A moment hierarchy for spins 3/2 on a polyhedron of 4 triangles and 8 quadrilaterals

All 12 sites have spin s = 3/2. H = Σ J Sᵢ·Sⱼ over 22 bonds:
J = 1 on the path 1–2–…–12, 1–4, 1–8, 2–4, 2–7, 3–6, 5–8, 5–10, 6–11, 7–12, 9–11, 9–12
It has 1.7×10⁷ states and 8 site symmetries. Enclose its ground-state energy E₀.

Bounds are rounded outwards (lower ones down, upper ones up). Gaps and percentages come from the printed bounds.

Luttinger–Tisza. As a matrix, J + diag(μ) ⪰ 0 for μ = 3 on {1,3,10,12}, 2 on {2,4,9,11} and 4 on {5,6,7,8}. Then H + ½Σ μSᵢ² is a sum of squares, and E₀ ≥ −½Σ μ s(s+1) = −½(4×3×3.75 + 4×2×3.75 + 4×4×3.75) ≥ −67.500. With s² instead, unentangled states have ⟨H⟩ ≥ −40.500.

Or split H into solvable pieces and their symmetry images, and add up the minima. S(A) sums the spins on the sites A:
  0.25 S₅·S(4,6,8,10) ≥ −0.25×(3/2)×(6 + 1) = −2.625; likewise S₆·S(3,5,7,11), S₇·S(2,6,8,12) and S₈·S(1,5,7,9)
  0.25 S₁·S(2,4,8) ≥ −0.25×(3/2)×(9/2 + 1) = −2.0625; likewise S₃·S(2,4,6), S₁₀·S(5,9,11) and S₁₂·S(7,9,11)
  0.25 S₂·S(1,3,7) ≥ −0.25×(3/2)×(9/2 + 1) = −2.0625; likewise S₄·S(1,3,5), S₉·S(8,10,12) and S₁₁·S(6,10,12)
  0.25 S₅·S(4,6,10) ≥ −0.25×(3/2)×(9/2 + 1) = −2.0625 [8 images]
  0.25 S(1,2,4)² ≥ 0.25×(1/2)×(3/2) = 0.1875; likewise S(2,3,4)², S(9,10,11)² and S(9,11,12)²
Pairs in several pieces get their full J: 0.5 + 2×0.25 = 1 on 1–2; 4×0.25 = 1 on 1–8, 2–7, 5–6; 2×0.5 = 1 on 2–4 (and pairs equivalent by symmetry). Subtract the squares' s(s+1) terms, 3×3.75 = 11.25. So E₀ ≥ −4×2.625 − 4×2.0625 − 4×2.0625 − 8×2.0625 + 4×0.1875 − 11.25 = −54. Luttinger–Tisza's optimum would make 0.25 S₅·S(4,6,8,10) ≈ −3.8, below its minimum.

From above, couple spins of sizes a and b to c (a ⊗ b → c), step by step. In a coupled state Sᵢ acts as gᵢS(A) (projection theorem), with g = 1 at first. Joining A to B adds the energy K times the product S(A)·S(B), where K = Σ J gᵢgⱼ over the bonds between them:
  Align S(1,3,5) to 9/2: g = 1/3.
  Align S(2,6) to 3: g = 1/2.
  Align S(7,11) to 3: g = 1/2.
  Align S(8,10,12) to 9/2: g = 1/3.
  S(8,10,12) with S₉, 9/2 ⊗ 3/2 → 3: product (12 − 24.75 − 3.75)/2 = −8.25, K = 3×1×(1/3) = 1, energy −8.25; g scales by (24.75 − 8.25)/12 = 11/8 and −3/8.
  S(2,6) with S(8,9,10,12), 3 ⊗ 3 → 6: product (42 − 12 − 12)/2 = 9, K = 0, energy 0; g scales by 1/2 and 1/2.
  S(2,6,8,9,10,12) with S(7,11), 6 ⊗ 3 → 3: product (12 − 42 − 12)/2 = −21, K = 3×1×(1/4)×(1/2) + 4×1×(11/48)×(1/2) + 1×(−3/16)×(1/2) = 71/96, energy −497/32; g scales by (42 − 21)/12 = 7/4 and −3/4.
  S(2,6…12) with S₄, 3 ⊗ 3/2 → 9/2: product (24.75 − 12 − 3.75)/2 = 4.5, K = 1×(7/16) = 0.4375, energy 63/32; g scales by (12 + 4.5)/24.75 = 2/3 and 1/3.
  S(1,3,5) with S(2,4,6…12), 9/2 ⊗ 9/2 → 0: product (0 − 24.75 − 24.75)/2 = −24.75, K = 4×1×(7/24)×(1/3) + 3×1×(1/3)×(1/3) + 3×1×(77/288)×(1/3) = 95/96, energy −3135/128.
So E₀ ≤ −8.25 − 497/32 + 63/32 − 3135/128 = −5927/128, with S = 0.

Matrix-product states of spin 0 keeping 10, 30, 100 and 300 multiplets (3 s) certify E₀ ≤ −47.811, −47.975, −47.979 and −47.979. From below, minimize ⟨H⟩ over moments that obey ⟨O†O⟩ ≥ 0 for O in a growing span of operators, and two commutator conditions that any ground state meets. Quadratics are Sᵢ·Sⱼ, Sᵢ×Sⱼ and the symmetric traceless tensors SᵢᵃSⱼᵇ (also with i = j). Gaps are relative to the best trial energy, −47.979:
  the identity and the 12 spins, which is Luttinger–Tisza with the best μ (15 moments, <0.1 s): E₀ ≥ −67.500, gap 41%
  + quadratics on the 22 bonds (151 moments, <0.1 s): E₀ ≥ −48.513, gap 1.1%
  + quadratics on 50 pairs within distance 2 (341 moments, 0.2 s): E₀ ≥ −48.183, gap 0.43%
  + quadratics on all 66 pairs (360 moments, 0.3 s): E₀ ≥ −48.153, gap 0.36%
  + ⟨[H, Sᵢ·Sⱼ×Sₖ]⟩ = 0 (360 moments, 0.3 s): E₀ ≥ −48.145, gap 0.35%
  + ⟨[O†, [H, O]]⟩ ≥ 0 (360 moments, 1 s): E₀ ≥ −48.090, gap 0.23%
  + Sᵢ(Sⱼ·Sₖ) and Sᵢ·Sⱼ×Sₖ on connected sites (2277 moments, 7 s): E₀ ≥ −47.993, gap 0.029%
So −3.9995 ≤ E₀/12 ≤ −3.9982. Entanglement gains at least −40.5 + 47.979 = 7.479, and the enclosure's width, 0.014, is 0.19% of that.

The quadratics gain 19.347 in reaching −48.153. That bound falls to −49.656 (8% of the gain lost) without Sᵢ·Sⱼ, falls to −58.007 (51% of the gain lost) without Sᵢ×Sⱼ and barely changes without the tensors.

Uncertified mean ⟨Sᵢ·Sⱼ⟩ in the last relaxation (trial state in brackets), for 36 of the 66 pairs:
  distance 1: −2.69 (−2.69) on 8 pairs like 1–2, −2.56 (−2.56) on 4 pairs like 1–8, 2.11 (2.12) on 2 pairs like 2–4, −2.64 (−2.64) on 4 pairs like 2–7, −2.48 (−2.48) on 4 pairs like 5–6
  distance 2: 2.18 (2.18) on 2 pairs like 1–3, 2.11 (2.11) on 8 pairs like 1–5
  distance 3: −2.07 (−2.07) on 4 pairs like 1–6
The pieces' gap of 13% arises as the trial state's unrounded correlations give 0.25 S₅·S(4,6,8,10) ≈ −2.54 against −2.625, 0.25 S₁·S(2,4,8) ≈ −1.98 against −2.0625, 0.25 S₂·S(1,3,7) ≈ −2.00 against −2.0625, 0.25 S₅·S(4,6,10) ≈ −1.92 against −2.0625 and 0.25 S(1,2,4)² ≈ 1.18 against 0.1875.

With ⟨H⟩ at most the trial energy, quadratics and commutators certify that in any ground state ⟨Sᵢ·Sⱼ⟩, averaged over the 2 pairs like 2–4, is in [1.87, 2.14], out of [−3.75, 2.25]. Likewise S(S+1) ≤ 0.5, so the total spin is 0.